Do 3pσ and 4fσ cross in NC¹²⁺?

An electron in ℝ³ has H = −½Δ − 7/r_A − 6/r_B in atomic units, with A and B fixed R apart. In ξ = (r_A+r_B)/R and η = (r_B−r_A)/R, the level 3pσ has axial angular momentum m = 0, one node in ξ and one node in η, and 4fσ has m = 0, no node in ξ and 3 nodes in η (the names are those of the united atom). Are their energies E(R) ever equal?

Bounds are rounded outwards (lower ones down, upper ones up). The column "apart by at least" and the percentage come from the printed bounds.

3pσ starts from charge 13's 3p as −169/18 − (4732/135)R². 2sσ and 3pσ never cross, so at large R they end at −49/8 (n = 2 on A) and −9/2 (n = 2 on B), 3pσ with parabolic numbers n₁ = 1, n₂ = 0. There it is about −9/2 − 7/R + 7/(2R²).
4fσ starts from charge 13's 4f as −169/32 − 0.7042R². 1sσ, 2pσ, 3dσ and 4fσ never cross, so at large R they end at −49/2 (n = 1 on A), −18 (n = 1 on B), −49/8 (n = 2 on A) and −9/2 (n = 2 on B), 4fσ with parabolic numbers n₁ = 0, n₂ = 1. There it is about −9/2 − 7/R − 7/(2R²).
These series put 3pσ lower at small R and 4fσ lower at large R.

With E = −2p²/R², 2r_Ar_B(H−E) is the sum of X = −∂(ξ²−1)∂ + p²(ξ²−1) − 13Rξ on ξ > 1 and Y = −∂(1−η²)∂ + p²(1−η²) − Rη on |η| < 1. 3pσ pairs X's second eigenvalue α with Y's second β, and 4fσ the lowest with the fourth. As α + β grows with p and vanishes at the level, a level is above a trial energy exactly when its α + β > 0 there. On Laguerre and Legendre series, X and Y are diagonal plus a sum of squares. Dropping the squares beyond a cut gives exact floors under α and β, and zeroing the coefficients beyond it gives ceilings.
At R = 1.3 and p = 2.6, 3pσ has α ≤ −5.9 and β ≤ 5.1, so α + β ≤ −0.8; 4fσ has α ≥ −14.6 and β ≥ 15.4, so α + β ≥ 0.8. So 3pσ < −2(2.6/1.3)² < 4fσ.
At R = 2 and p = 3.9, 3pσ has α ≥ −7.6 and β ≥ 8.3, so α + β ≥ 0.7; 4fσ has α ≤ −20.9 and β ≤ 20.1, so α + β ≤ −0.8. So 4fσ < −2(3.9/2)² < 3pσ.
Hence they cross between 1.3 and 2. At 2, cuts at N Laguerre and L Legendre terms give:
N | L | 4fσ | 3pσ | apart by at least | time
3 | 5 | [−9.91, −7.67] | [−7.43, −7.32] | 0.24 | 10 ms
3 | 7 | [−8.23, −8.07] | [−7.33, −7.32] | 0.74 | 10 ms

Bisecting [1.3, 2], with cuts that enclose each level to 1/30 of their difference before rounding:
R | 3pσ | 4fσ | lower | N, L (each the larger of the two levels')
1.6 | [−7.889, −7.887] | [−7.876, −7.875] | 3pσ | 4, 9
1.8 | [−7.59, −7.58] | [−8.05, −8.04] | 4fσ | 3, 8
1.7 | [−7.74, −7.72] | [−7.99, −7.98] | 4fσ | 3, 8
1.65 | [−7.81, −7.80] | [−7.94, −7.93] | 4fσ | 3, 8
1.62 | [−7.856, −7.854] | [−7.901, −7.900] | 4fσ | 3, 8
1.61 | [−7.872, −7.871] | [−7.889, −7.888] | 4fσ | 4, 8
1.605 | [−7.8797, −7.8796] | [−7.8820, −7.8818] | 4fσ | 4, 10
A crossing lies in [1.6, 1.605], a range of 0.31%. The product RE falls as R grows, by the virial theorem, so the energy there is between 1.605×(−7.8797)/1.6 ≥ −7.905 and 1.6×(−7.888)/1.605 ≤ −7.863, using long cuts for 3pσ's floor at 1.605 and its ceiling at 1.6.

There, uncertified, 3pσ has kinetic energy 5.21, ⟨ξ⟩ = 1.51 and ⟨η⟩ = −0.76 in its eigenfunctions of X and Y, and 4fσ has 9.92, 1.24 and −0.05, so the slopes differ by 4.71/1.60 ≈ 2.9. Both have m = 0, yet the non-crossing rule fails, because α is a further conserved quantity: about −6.53 for 3pσ and −17.3 for 4fσ.

Since RE falls, on a stretch [x, y] the difference 3pσ − 4fσ is at least (y × 3pσ's floor at y − x × 4fσ's ceiling at x)/y:
on [3.65, 4], (3.65×6.74 − 4×6.06)/4 ≥ 0.0902;
on [3.25, 3.65], (3.25×7.07 − 3.65×6.19)/3.65 ≥ 0.105;
on [2.81, 3.25], (2.81×7.5 − 3.25×6.37)/3.25 ≥ 0.114;
on [2.39, 2.81], (2.39×7.89 − 2.81×6.63)/2.81 ≥ 0.0807;
on [2.09, 2.39], (2.09×8.06 − 2.39×6.94)/2.39 ≥ 0.108;
on [2, 2.09], (2×8.08 − 2.09×7.23)/2.09 ≥ 0.502.
That excludes a crossing from 2 to 4.